Bounds on ground-state correlations in the t–J–V model on the square tube at n = 3/4

Spin-½ electrons move on an infinite one-dimensional lattice with sites A, B, C and D in each cell, and the operators c are projected so that no site is doubly occupied. Each cell's bonds, with the far end's cell offset in brackets, are of two types:
  α (legs): A–A(1), B–B(1), C–C(1), D–D(1), with t = 1, V = 1, J = 0.3
  β (rungs): A–B, A–D, B–C, C–D, with t = 0.7, V = 0.7, J = 0.15
Each site has four bonds.

  H = Σ_bonds [−t T_ij + V n_i n_j + J(S_i·S_j − (1/4) n_i n_j)],

with T_ij = Σ_σ (c†_iσ c_jσ + h.c.), n_i = n_i↑ + n_i↓ and S_i the spin at i. There are n = 3/4 electrons per site, or 3 per cell, and e is the ground-state energy per site. What can be proved about ⟨n(A0) n(B0)⟩ and ⟨S(A0)·S(B0)⟩ and about other local means, in any ground state averaged over the translations and point symmetries of H? Sites are named by position, so B1 is site B of cell 1.

Bounds and proved ranges are rounded outwards (lower ends down, upper ends up), and a tiny safety margin can shift even round values. Percentages and ratios come from the printed numbers.

Averaging also over spin rotations changes none of the means bounded here. The state's expectation values (moments) have the given density, and obey four more kinds of constraint. Minimizing and maximizing a mean over all symmetric moments that do so is a semidefinite program, whose dual certifies the range.

Positivity: ⟨O†O⟩ ≥ 0 for every O on one bond, and for all linear combinations of the following. Operators are taken from windows: those of radius 0 to 4, counted in bonds, around the sites A0 B0 A1 B1 A2 hold 5, 14, 22, 30 and 38 sites. The largest supplies c_i. That of radius 1 supplies S_i; n_i; c†_i c_j; c_i c_j; ñ_i c_j; S_i c_j; S_i S_j. Here a pair i, j is a bond; ñ_i = n_i − 2/3. Adjoints and all spin components are included. These involve 806 moments and give e ≥ 0.127.

Energy: a ground state lies below every trial state. Uncorrelated sites, filled at random, have energy 1143/1280. A Fermi sea with one fixed spin direction on each site (a net spin of 0.38 per site) gives e ≤ 0.350. Matrix-product states of bond dimension 16, 40 and 100 give e ≤ 0.306, 0.273 and 0.256. So the moments' energy is held below 0.256.

Stationarity: ⟨[H, O]⟩ = 0 for every number-conserving O. A search among O of low degree gave no independent equations with no new moments.

Stability: the state is a ground state of H − μN for some chemical potential μ, so ⟨O†[H − μN, O]⟩ ≥ 0. This is imposed for linear combinations of one-site operators from the window of radius 1. Since μ is unknown, they have to conserve N. For Hermitian O it is the sum rule ⟨[O, [H, O]]⟩ ≥ 0:
  O = n(A0) gives 1.4⟨T(A0,B0)⟩ + 2⟨T(A0,A1)⟩ ≥ 0;
  O = Sᶻ(A0) gives 0.35⟨T(A0,B0)⟩ − 0.2⟨S(A0)·S(B0)⟩ + 0.5⟨T(A0,A1)⟩ − 0.4⟨S(A0)·S(A1)⟩ ≥ 0.

The table has the proved ranges as constraints are added, and then as some are weakened again.
constraints | ⟨n(A0) n(B0)⟩ | ⟨S(A0)·S(B0)⟩ | seconds
single bonds and energy | 0.499 to 0.747 | −0.561 to 0.174 | <0.1
positivity and energy | 0.499 to 0.621 | −0.310 to 0.147 | 8
+ stationarity | 0.499 to 0.621 | −0.310 to 0.147 | 7
+ stability | 0.499 to 0.621 | −0.310 to 0.147 | 8
all four, with the mean-field ceiling 0.350 | 0.499 to 0.655 | −0.328 to 0.158 | 7
no energy ceiling | 0.499 to 0.751 | −0.376 to 0.181 | 7
no energy ceiling and no stability | 0.499 to 0.751 | −0.376 to 0.188 | 5
For ⟨n(A0) n(B0)⟩, stationarity leaves the range as it is. With no ceiling it is 2.1 times as wide. For ⟨S(A0)·S(B0)⟩, stationarity leaves the range as it is. With no ceiling it is 1.2 times as wide.

With all constraints, the proved ranges are these, beside uncertified values.
mean | bonds apart | proved range | best trial state | mean field
⟨T(A0,B0)⟩ | 1 | −0.010 to 0.475 | 0.323 | 0.244
⟨T(A0,A1)⟩ | 1 | 0.159 to 0.482 | 0.318 | 0.388
⟨T(A0,B1)⟩ | 2 | −0.252 to 0.252 | 0.055 | −0.159
⟨T(A0,A2)⟩ | 2 | −0.434 to 0.417 | −0.039 | −0.165
⟨T(A0,C0)⟩ | 2 | −0.612 to 0.535 | −0.239 | 0.011
⟨S(A0)·S(B0)⟩ | 1 | −0.310 to 0.147 | 0.038 | 0.137
⟨S(A0)·S(A1)⟩ | 1 | −0.310 to 0.130 | −0.160 | 0.131
⟨S(A0)·S(C0)⟩ | 2 | −0.491 to 0.250 | 0.010 | 0.141
⟨S(A0)·S(B1)⟩ | 2 | −0.441 to 0.250 | −0.085 | 0.139
⟨S(A0)·S(A2)⟩ | 2 | −0.475 to 0.250 | 0.063 | 0.139
⟨n(A0) n(B0)⟩ | 1 | 0.499 to 0.621 | 0.530 | 0.548
⟨n(A0) n(A1)⟩ | 1 | 0.499 to 0.591 | 0.530 | 0.525
⟨n(A0) n(C0)⟩ | 2 | 0.435 to 0.699 | 0.549 | 0.562
⟨n(A0) n(A2)⟩ | 2 | 0.444 to 0.686 | 0.559 | 0.556
⟨n(A0) n(B1)⟩ | 2 | 0.470 to 0.666 | 0.556 | 0.556

The sign of the spin correlation is left open for ⟨S(A0)·S(B0)⟩, ⟨S(A0)·S(A1)⟩, ⟨S(A0)·S(C0)⟩, ⟨S(A0)·S(B1)⟩ and ⟨S(A0)·S(A2)⟩. The ranges exclude the mean-field value of ⟨S(A0)·S(A1)⟩. The energy itself is known to 20% of the 0.637 gained over the uncorrelated sites: 0.127 ≤ e ≤ 0.256.